A sum of squares for the Majorana–Hubbard model on a graph of six sites and six bonds

The γᵢ are Hermitian, with γᵢγⱼ + γⱼγᵢ = 2δᵢⱼ, and act on 8 states, of both fermion parities. A string is a Hermitian product such as iγ₁γ₂, and squares to 1. Enclose the lowest eigenvalue E₀ of
  (a) H = 3iγ₁γ₂ + 3iγ₂γ₃ + 3iγ₂γ₄ + 3iγ₃γ₅ + 3iγ₄γ₅ + 3iγ₅γ₆ − 2γ₂γ₃γ₄γ₅
  (b) H = iγ₁γ₂ − iγ₂γ₃ − iγ₂γ₄ − iγ₃γ₅ − iγ₄γ₅ + iγ₅γ₆ + γ₂γ₃γ₄γ₅

Bounds are rounded outwards (lower ones down, upper ones up). Unless stated otherwise, percentages come from the rounded numbers as printed.

(a) Giving each term its own lowest eigenvalue, E₀ ≥ −20. The aim is to write the energy as a constant plus squares A†A, whose means cannot be negative. Take
  A₁ = 2iγ₁γ₂ − 12iγ₂γ₃ + 8iγ₂γ₄ − 3iγ₃γ₅ − 2iγ₄γ₅ + 4γ₂γ₃γ₄γ₅ − 7γ₁γ₃ + 2γ₁γ₄ − 10γ₃γ₄ − 2γ₂γ₅ − 2iγ₁γ₃γ₄γ₅
    A₁†A₁ = 402 − 8γ₁γ₂γ₃γ₅ − 104γ₁γ₂γ₄γ₅ + 216iγ₂γ₃ + 216iγ₂γ₄ − 2iγ₁γ₅ − 144γ₂γ₃γ₄γ₅ + 216iγ₄γ₅ + 216iγ₁γ₂ − 16iγ₃γ₅
  A₂ = 2iγ₂γ₄ + 3γ₂γ₃γ₄γ₅ + γ₁γ₃ + 2iγ₂γ₃γ₄γ₆
    A₂†A₂ = 18 + 12iγ₃γ₅ + 6γ₁γ₂γ₄γ₅ + 12iγ₅γ₆
Let W = A₁†A₁ + 18A₂†A₂, and compare it with the energy term by term:
operator | coefficient in W | in 72H
iγ₁γ₂ | 216 | 216
iγ₂γ₃ | 216 | 216
iγ₂γ₄ | 216 | 216
iγ₃γ₅ | −16 + 18·12 = 200 | 216
iγ₄γ₅ | 216 | 216
iγ₅γ₆ | 18·12 = 216 | 216
γ₂γ₃γ₄γ₅ | −144 | −144
γ₁γ₂γ₃γ₅ | −8 | 0
γ₁γ₂γ₄γ₅ | −104 + 18·6 = 4 | 0
iγ₁γ₅ | −2 | 0
1 | 402 + 18·18 = 726 | 0
So 72H = W − 726 + 16iγ₃γ₅ + 8γ₁γ₂γ₃γ₅ − 4γ₁γ₂γ₄γ₅ + 2iγ₁γ₅. As ⟨W⟩ ≥ 0 and no string's mean exceeds 1 in size, E₀ ≥ (−726 − 16 − 8 − 4 − 2)/72 = −21/2 = −10.5.

For an upper bound, start from the uniform mixture with iγ₁γ₂ = iγ₅γ₆ = −1. With c = cos θ and s = sin θ, U = exp(iθG/2) has U†PU = cP + i·sPG if P anticommutes with G. Apply U in turn for
  G = iγ₃γ₆, c₁ = 21/29, s₁ = 20/29
  G = iγ₁γ₄, c₂ = 3/5, s₂ = −4/5
  G = iγ₄γ₆, c₃ = 12/13, s₃ = 5/13
  G = iγ₁γ₃, c₄ = 24/25, s₄ = −7/25
Only products of the fixed strings have nonzero means in the starting state, so ⟨iγ₁γ₂⟩ = −c₂c₄ = −72/125, ⟨iγ₂γ₃⟩ = c₂s₄ = −21/125, ⟨iγ₂γ₄⟩ = s₂c₃ = −48/65, ⟨iγ₃γ₅⟩ = −s₁c₄ = −96/145, ⟨iγ₄γ₅⟩ = −c₁s₃ = −105/377, ⟨iγ₅γ₆⟩ = −c₁c₃ = −252/377, ⟨γ₂γ₃γ₄γ₅⟩ = −s₁s₂c₃c₄ + c₁c₂s₃s₄ = 4167/9425. This gives ⟨H⟩ = 3·(−72/125) + 3·(−21/125) + 3·(−48/65) + 3·(−96/145) + 3·(−105/377) + 3·(−252/377) − 2·(4167/9425) ≤ −10.1586.

Hence −10.5 ≤ E₀ ≤ −10.1586, a gap of 3.4% of the trial energy's depth below the spectrum's mean (at 0). Numerically (uncertified) E₀ ≈ −10.2402, so the lower bound has 76% of the slack. Of the unrounded lower bound's slack in the ground state, in shares rounded to add up, the squares in turn hold 12%, 4%, and the leftover terms 84%.

(b) Term by term, E₀ ≥ −7. Take
  A₁ = 10γ₂ − 6iγ₁ − 5iγ₃ − 5iγ₄ + iγ₆ − 3γ₂γ₃γ₄ + 4γ₃γ₄γ₅
    A₁†A₁ = 212 + 120iγ₁γ₂ − 130iγ₂γ₃ − 70iγ₂γ₄ + 20iγ₂γ₆ + 80γ₂γ₃γ₄γ₅ + 40iγ₄γ₅ − 40iγ₃γ₅
  A₂ = γ₂ − 5γ₅ − 2iγ₃ − 4iγ₄ − 3iγ₆ + γ₂γ₃γ₄
    A₂†A₂ = 56 + 4iγ₂γ₃ − 12iγ₂γ₄ − 6iγ₂γ₆ − 20iγ₃γ₅ − 40iγ₄γ₅ + 30iγ₅γ₆ + 10γ₂γ₃γ₄γ₅
Let W = A₁†A₁ + 4A₂†A₂:
operator | in W | in 120H
iγ₁γ₂ | 120 | 120
iγ₂γ₃ | −130 + 4·4 = −114 | −120
iγ₂γ₄ | −70 + 4·(−12) = −118 | −120
iγ₃γ₅ | −40 + 4·(−20) = −120 | −120
iγ₄γ₅ | 40 + 4·(−40) = −120 | −120
iγ₅γ₆ | 4·30 = 120 | 120
γ₂γ₃γ₄γ₅ | 80 + 4·10 = 120 | 120
iγ₂γ₆ | 20 + 4·(−6) = −4 | 0
1 | 212 + 4·56 = 436 | 0
So 120H = W − 436 − 6iγ₂γ₃ − 2iγ₂γ₄ + 4iγ₂γ₆. Thus E₀ ≥ (−436 − 6 − 2 − 4)/120 = −56/15 ≥ −3.7334.

For an upper bound, start from the uniform mixture with iγ₁γ₂ = −1, iγ₄γ₅ = 1. Apply U in turn for
  G = iγ₁γ₃, c₁ = 3/5, s₁ = 4/5
  G = iγ₄γ₆, c₂ = 15/17, s₂ = 8/17
  G = iγ₁γ₄, c₃ = 24/25, s₃ = 7/25
Then ⟨iγ₁γ₂⟩ = −c₁c₃ = −72/125, ⟨iγ₂γ₃⟩ = s₁ = 4/5, ⟨iγ₂γ₄⟩ = c₁s₃ = 21/125, ⟨iγ₃γ₅⟩ = 0, ⟨iγ₄γ₅⟩ = c₂c₃ = 72/85, ⟨iγ₅γ₆⟩ = −s₂ = −8/17, ⟨γ₂γ₃γ₄γ₅⟩ = −s₁c₂c₃ = −288/425. This gives ⟨H⟩ = −72/125 − 4/5 − 21/125 − 72/85 − 8/17 − 288/425 = −7521/2125 ≤ −3.5392.

Hence −3.7334 ≤ E₀ ≤ −3.5392, a gap of 5.5% of the trial energy's depth below the spectrum's mean (at 0). Numerically E₀ ≈ −3.6056, so the lower bound has 66% of the slack. The squares hold 27%, 32%, and the leftover terms 41%.